Testing nine moments of two boson modes

The a are boson annihilation operators. Does any state have these means?
  (a) ⟨a₁⟩ = 0.3, ⟨a₁²⟩ = 0, ⟨a₁a₂⟩ = 0.3, ⟨a₁†a₁⟩ = 1, ⟨a₂†a₁⟩ = −0.7, ⟨a₂†a₂⟩ = 1, ⟨a₁†a₁²⟩ = 0.9, ⟨a₁†a₁a₂⟩ = 0.3, ⟨a₁†²a₁²⟩ = 0.4
  (b) ⟨a₁⟩ = −0.1, ⟨a₁²⟩ = −0.7, ⟨a₁a₂⟩ = −0.1, ⟨a₁†a₁⟩ = 0.6, ⟨a₂†a₁⟩ = 0.2, ⟨a₂†a₂⟩ = 1.4, ⟨a₁†a₁²⟩ = 0.4, ⟨a₁†a₁a₂⟩ = −0.4, ⟨a₁†²a₁²⟩ = 0.1
  (c) ⟨a₁⟩ = −0.5, ⟨a₁²⟩ = 0, ⟨a₁a₂⟩ = 0, ⟨a₁†a₁⟩ = 0.9, ⟨a₂†a₁⟩ = −0.2, ⟨a₂†a₂⟩ = 0.6, ⟨a₁†a₁²⟩ = −0.4, ⟨a₁†a₁a₂⟩ = 0.2, ⟨a₁†²a₁²⟩ = 0.4
  (d) ⟨a₁⟩ = −0.2, ⟨a₁²⟩ = 0.1, ⟨a₁a₂⟩ = −0.35, ⟨a₁†a₁⟩ = 0.1, ⟨a₂†a₁⟩ = −0.35, ⟨a₂†a₂⟩ = 0.9, ⟨a₁†a₁²⟩ = −0.1, ⟨a₁†a₁a₂⟩ = −0.05, ⟨a₁†²a₁²⟩ = 0.1

(a) For A = x₁·a₁† + x₂·a₁ + x₃·a₂† + x₄·a₁†a₁ with real x, every state has ⟨A†A⟩ = xᵀMx ≥ 0. Here Mᵢⱼ is the real part of ⟨Oᵢ†Oⱼ⟩, for the operators O in A. The given means are real, so the adjoint of each operator has the same mean:
  M₁₁ = 1 + ⟨a₁†a₁⟩; M₁₂ = ⟨a₁²⟩; M₁₃ = ⟨a₂†a₁⟩; M₁₄ = ⟨a₁⟩ + ⟨a₁†a₁²⟩
  M₂₂ = ⟨a₁†a₁⟩; M₂₃ = ⟨a₁a₂⟩; M₂₄ = ⟨a₁†a₁²⟩
  M₃₃ = 1 + ⟨a₂†a₂⟩; M₃₄ = ⟨a₁†a₁a₂⟩
  M₄₄ = ⟨a₁†a₁⟩ + ⟨a₁†²a₁²⟩
With the given numbers, M = [[2, 0, −0.7, 1.2], [0, 1, 0.3, 0.9], [−0.7, 0.3, 2, 0.3], [1.2, 0.9, 0.3, 1.4]]. No principal 2 × 2 minor is negative. Completing squares,
  10xᵀMx = (1/10)(10x₂ + 3x₃ + 9x₄)² + (1/20)(20x₁ − 7x₃ + 12x₄)² + (9/740)(37x₃ + 10x₄)² − (931/370)x₄².

The squared forms are independent, so a negative coefficient makes xᵀMx negative for some x, and no state has these means. For example, A = 2a₁ + 2a₁† + a₂† − 3a₁†a₁ demands 5 − 12⟨a₁⟩ + 4⟨a₁a₂⟩ + 4⟨a₂†a₁⟩ + 8⟨a₁²⟩ + 17⟨a₁†a₁⟩ + ⟨a₂†a₂⟩ − 6⟨a₁†a₁a₂⟩ − 24⟨a₁†a₁²⟩ + 9⟨a₁†²a₁²⟩ ≥ 0, but 5 − 12·0.3 + 4·0.3 + 4·(−0.7) + 17 + 1 − 6·0.3 − 24·0.9 + 9·0.4 = −2.

(b) With the given numbers, M = [[1.6, −0.7, 0.2, 0.3], [−0.7, 0.6, −0.1, 0.4], [0.2, −0.1, 2.4, −0.4], [0.3, 0.4, −0.4, 0.7]]. Completing squares,
  10xᵀMx = (1/6)(−7x₁ + 6x₂ − x₃ + 4x₄)² + (1/39)(23x₁ − 10x₃ + 13x₄)² + (7/2054)(25x₁ + 79x₃)² − (621/79)x₁².

No state has these means: A = 2a₁ + a₁† − a₁†a₁ demands 1 − 2⟨a₁⟩ + 4⟨a₁²⟩ + 6⟨a₁†a₁⟩ − 6⟨a₁†a₁²⟩ + ⟨a₁†²a₁²⟩ ≥ 0, but 1 − 2·(−0.1) + 4·(−0.7) + 6·0.6 − 6·0.4 + 0.1 = −0.3.

(c) With the given numbers, M = [[1.9, 0, −0.2, −0.9], [0, 0.9, 0, −0.4], [−0.2, 0, 1.6, 0.2], [−0.9, −0.4, 0.2, 1.3]]. Completing squares,
  10xᵀMx = (1/9)(9x₂ − 4x₄)² + (1/4)(−x₁ + 8x₃ + x₄)² + (1/12)(15x₁ − 7x₄)² + (62/9)x₄².

No square has a negative coefficient, which proves nothing by itself. But the means are those of (2a₁† − a₂† + a₁†a₂† − a₁†² + a₂†²)|0⟩, of squared norm 10.

(d) With the given numbers, M = [[1.1, 0.1, −0.35, −0.3], [0.1, 0.1, −0.35, −0.1], [−0.35, −0.35, 1.9, −0.05], [−0.3, −0.1, −0.05, 0.2]]. Completing squares,
  20xᵀMx = (1/2)(2x₁ + 2x₂ − 7x₃ − 2x₄)² + (4/5)(5x₁ − x₄)² + (2/15)(−20x₃ + 3x₄)² − (239/6)x₃².

No state has these means: A = 4a₁ + a₁† + a₂† + 2a₁†a₁ demands 2 + 4⟨a₁⟩ + 8⟨a₁a₂⟩ + 2⟨a₂†a₁⟩ + 8⟨a₁²⟩ + 21⟨a₁†a₁⟩ + ⟨a₂†a₂⟩ + 4⟨a₁†a₁a₂⟩ + 20⟨a₁†a₁²⟩ + 4⟨a₁†²a₁²⟩ ≥ 0, but 2 + 4·(−0.2) + 8·(−0.35) + 2·(−0.35) + 8·0.1 + 21·0.1 + 0.9 + 4·(−0.05) + 20·(−0.1) + 4·0.1 = −0.3.